Ranking eight arrangements of BeHeH⁵⁺ at R = 1 bohr

Two electrons move in the continuum around fixed charges Z = 4, 2 and 1. In atomic units Ĥ is the sum of h = −∇²/2 − ΣZ/r for each electron and the Coulomb energies among the electrons and among the centres. With R = 1, the shapes are:
(a) Be, He and H lie on a line in that order, with spacings R and 2R (C∞v)
(b) He and H are each a distance R from Be, at an angle of 90° (Cs)
(c) Be and He are each a distance R from H, at an angle of 90° (Cs)
(d) Be and H are each a distance R from He, at an angle of 90° (Cs)
(e) He and H are each a distance R from Be, at an angle of 120° (Cs)
(f) Be and He are each a distance R from H, at an angle of 120° (Cs)
(g) Be and H are each a distance R from He, at an angle of 120° (Cs)
(h) Be, He and H form an equilateral triangle of side R (Cs)
How are their lowest singlets and triplets ordered?

Bounds are rounded outwards (lower ones down, upper ones up). Widths come from the printed bounds.

Each shape's own Coulomb energy, and certified bounds on its lowest one-electron levels, are:

shape | centres' energy | lower bounds on the levels of h
(a) | 8/1 + 2/2 + 4/3 ≈ 10.333 | 1σ −10.393, 2σ −5.855, 1π −3.955
(b) | 4/1 + 8/1 + 2/1.414 ≈ 13.414 | 1a′ −11.062, 2a′ −6.141, 3a′ −4.924
(c) | 2/1 + 4/1 + 8/1.4142 ≈ 11.657 | 1a′ −10.452, 2a′ −6.015, 3a′ −4.464
(d) | 2/1 + 8/1 + 4/1.4142 ≈ 12.828 | 1a′ −10.779, 2a′ −6.398, 3a′ −4.557
(e) | 4/1 + 8/1 + 2/1.732 ≈ 13.155 | 1a′ −11.038, 2a′ −6.030, 3a′ −4.780
(f) | 2/1 + 4/1 + 8/1.732 ≈ 10.619 | 1a′ −10.192, 2a′ −5.697, 3a′ −4.178
(g) | 2/1 + 8/1 + 4/1.732 ≈ 12.309 | 1a′ −10.650, 2a′ −6.347, 3a′ −4.318
(h) | 2/1 + 4/1 + 8/1 = 14 | 1a′ −11.083, 2a′ −6.449, 3a′ −4.903

The electrons' repulsion is positive, so filling those levels gives a lower bound, called bare. Bazley's bound restores part of the repulsion, by the Cauchy–Schwarz inequality 1/r₁₂ ≥ (Q r₁₂ Q)⁻¹ on a set Q of orbital pairs. Correlated Gaussians give the upper bound. If that lies below Bazley's bound ρ on the next level of the same symmetry (or a later one, if several are treated together), their residual, weighted by the inverse kinetic energy, gives a third lower bound (Temple and Lehmann). The lowest singlet has no node and so is totally symmetric, while for other spins the lower bounds are taken over every symmetry and Gaussians are tried in the likeliest. The leading configurations' weights are uncertified. Energies below include the centres' own, unrounded. Each enclosure's width is divided by the difference between the table's highest and lowest upper bounds, and braces group overlapping enclosures.

singlet | lowest found | bare | Bazley | best enclosure | width
(a) | ¹Σ⁺ (1σ)² 97% | −10.453 | −8.358 | [−8.15160177, −8.15159259] | 0.00040%
(b) | ¹A′ (1a′)² 98% | −8.710 | −6.603 | [−6.3863214, −6.3862893] | 0.0014%
(c) | ¹A′ (1a′)² 97% | −9.248 | −7.133 | [−6.9345453, −6.9345177] | 0.0012%
(d) | ¹A′ (1a′)² 97% | −8.730 | −6.649 | [−6.4465712, −6.4465344] | 0.0016%
(e) | ¹A′ (1a′)² 98% | −8.922 | −6.800 | [−6.6020508, −6.6020240] | 0.0012%
(f) | ¹A′ (1a′)² 97% | −9.766 | −7.657 | [−7.4250282, −7.4250077] | 0.00090%
(g) | ¹A′ (1a′)² 97% | −8.991 | −6.910 | [−6.6997634, −6.6997371] | 0.0012%
(h) | ¹A′ (1a′)² 97% | −8.166 | −6.067 | [−5.8709126, −5.8708726] | 0.0018%

So (a) < (f) < (c) < (g) < (e) < (d) < (b) < (h), with (a) the lowest of these by at least 0.72656439. Of 28 comparisons with the upper bounds, the bare bounds settle 0, Bazley's 24 and the best 28. Without the centres' energy the order is (h) < (b) < (e) < (d) < (g) < (c) < (a) < (f).

triplet | lowest found | bare | Bazley | best enclosure | width
(a) | ³Σ⁺ 1σ 2σ 99% | −5.915 | −4.961 | [−4.9408702, −4.9408047] | 0.0027%
(b) | ³A′ 1a′ 2a′ over 99% | −3.789 | −2.821 | [−2.778003, −2.777617] | 0.016%
(c) | ³A′ 1a′ 2a′ 99% | −4.811 | −3.986 | [−3.973874, −3.973623] | 0.010%
(d) | ³A′ 1a′ 2a′ over 99% | −4.349 | −3.394 | [−3.372455, −3.372232] | 0.0092%
(e) | ³A′ 1a′ 2a′ over 99% | −3.914 | −2.934 | [−2.917028, −2.916630] | 0.016%
(f) | ³A′ 1a′ 2a′ 98% | −5.271 | −4.534 | [−4.510737, −4.510554] | 0.0076%
(g) | ³A′ 1a′ 2a′ 99% | −4.688 | −3.753 | [−3.726476, −3.726280] | 0.0081%
(h) | ³A′ 1a′ 2a′ over 99% | −3.532 | −2.543 | [−2.518608, −2.518231] | 0.016%

So (a) < (f) < (c) < (g) < (d) < (e) < (b) < (h), with (a) the lowest of these by at least 0.4300677. Of 28 comparisons with the upper bounds, the bare bounds settle 14, Bazley's 28 and the best 28. Without the centres' energy the order is (h) < (d) < (b) < (e) < (g) < (c) < (a) < (f).